Barta's bound for the XXZ model on an 18-site fragment of the body-centred cubic lattice

For 18 spins 1/2, H = Σ (SᵢˣSⱼˣ + SᵢʸSⱼʸ + 0.5 SᵢᶻSⱼᶻ) over 32 bonds: 1–5, 1–6, 1–7, 2–5, 2–7, 2–8, 3–6, 3–7, 4–7, 4–8, 5–9, 5–10, 5–11, 5–12, 6–11, 7–11, 7–12, 8–12, 9–13, 9–14, 10–14, 10–15, 11–13, 11–14, 11–16, 12–14, 12–15, 12–16, 13–17, 14–17, 14–18, 15–18. Bound the lowest energy E with total Sᶻ = 0, and the step from E to the lowest energy with Sᶻ = 1.

Bounds are rounded outwards (lower ones down, upper ones up) unless marked “about”, and the stars' minima are rounded down. Errors and the step's range come from the printed bounds.

Rotating the sublattice {5,6,7,8,13,14,15,16} by π about z (Marshall) makes every exchange element −1/2, so E ≥ min Hψ/ψ for any ψ > 0 on the 48,620 configurations with 9 spins down. If a counts antiparallel bonds, ψ = 1 has Hψ/ψ = 4 − 0.75a. As a is at most 30 and averages 32×2×9×9/(18×17) = 288/17, −18.5 ≤ E ≤ −8.705.

Take ψ = tᵃ with t = 1.15. Exchanging an antiparallel bond's spins adds −½t^(the change in a) to the diagonal energy. The worst configuration at 12 of the 23 values of a:
a | configurations | down spins of the worst | Hψ/ψ
30 | 8 | {3,5,6,7,8,13,14,15,16} | −3.5 − ½(t⁻² + 3t⁻³ + 4t⁻⁴ + 3t⁻⁵ + 4t⁻⁶ + 9t⁻⁷ + 2t⁻⁸ + 4t⁻¹⁰) ≥ −10.132
28 | 8 | {2,4,5,6,7,13,14,15,16} | −3 − ½(t² + t + t⁻² + 4t⁻³ + 5t⁻⁴ + 4t⁻⁵ + 5t⁻⁶ + 4t⁻⁷ + 2t⁻⁸ + t⁻¹⁰) ≥ −10.637
26 | 80 | {1,2,3,4,11…15} | −2.5 − ½(2 + 4t⁻¹ + 6t⁻² + 6t⁻³ + 2t⁻⁴ + 4t⁻⁶ + 2t⁻⁷) ≥ −11.293
24 | 272 | {1…5,11,13,14,15} | −2 − ½(2t² + 1 + 6t⁻¹ + 4t⁻² + 4t⁻³ + 5t⁻⁴ + 2t⁻⁵) ≥ −11.186
22 | 1010 | {2,4,5,6,11…15} | −1.5 − ½(2t² + 2t + 3 + 6t⁻¹ + 6t⁻² + 3t⁻³) ≥ −11.336
20 | 3152 | {2,4,6,7,11…15} | −1 − ½(t⁴ + t³ + 3t² + t + 4 + 7t⁻¹ + 3t⁻²) ≥ −11.372
18 | 6738 | {1,3,7,8,9,12,14,15,17} | −0.5 − ½(4t⁴ + 6t + 6 + 2t⁻¹) ≥ −11.318
16 | 8144 | {1,3,5,8,9,10,12,14,17} | −½(2t⁶ + t⁴ + t³ + 4t² + 4t + 3 + t⁻¹) ≥ −10.828
14 | 3900 | {2,3,5,8,9,10,12,14,17} | 0.5 − ½(2t⁶ + t⁵ + t⁴ + 2t³ + 4t² + 3t + 1) ≥ −10.085
12 | 928 | {1,2,4,5,7,9,11,13,16} | 1 − ½(t⁶ + 2t⁵ + 3t⁴ + 2t³ + 3t² + t) ≥ −8.872
10 | 132 | {1,2,5,6,7,8,11,12,16} | 1.5 − ½(2t⁶ + 4t⁵ + 2t² + 2t) ≥ −7.309
8 | 8 | {1…8,11} | 2 − ½(2t⁶ + 4t³ + 2t²) ≥ −4.678
The other values of a give at least −11.337, so E ≥ −11.372. Raising t worsens the row a = 20, and lowering it a = 22. Numerically, those values of a hold 14% and 9.2% of the true state's weight.

For comparison, a star of d bonds with Sᶻ = m has its lowest level at −Δ/4 − ½√((d+1)²/4 + (Δ² − 1)m²) if |m| ≤ (d − 1)/2, where Δ = 0.5 is the zz coupling. Its polarized states, at Δd/4, lie higher. H is the sum of the stars of 2, 3 and 6 bonds around {5,6,7,8,13,14,15,16}, with the minima −0.125 − ½√(1.5² − 0.75×0.5²), −0.125 − 4/4 and −0.125 − ½√(3.5² − 0.75×0.5²), so E ≥ −0.844 − 4×1.125 − 3×1.862 = −10.93.

The eigenvector certifies −9.86414 ≤ E ≤ −9.86413. Barta's and Rayleigh's bounds, each optimized, with parameters counted after symmetry and errors relative to that upper end:
  tᵃ (1 parameter, 0.1 s): −11.358 (15%) and −9.583 (2.9%)
  a factor per bond (9 parameters, 0.3 s): −10.732 (8.8%) and −9.758 (1.1%)
  + pairs at distance 2 (29 parameters, 1 s): −10.270 (4.1%) and −9.847 (0.17%)
  + all pairs (40 parameters, 0.9 s): −10.240 (3.8%) and −9.853 (0.11%)
Rayleigh's best t is about 1.176, and at its unrounded value Barta's bound is about −11.7.

With 8 spins down, such functions give [−10.143, −9.708]. So by them alone the step lies between −10.143 + 9.853 = −0.29 and −9.708 + 10.24 = 0.532, which doesn't even show its sign. That sector's eigenvector certifies [−9.72340, −9.72339], and the two eigenvectors narrow the difference to [0.14073, 0.14075].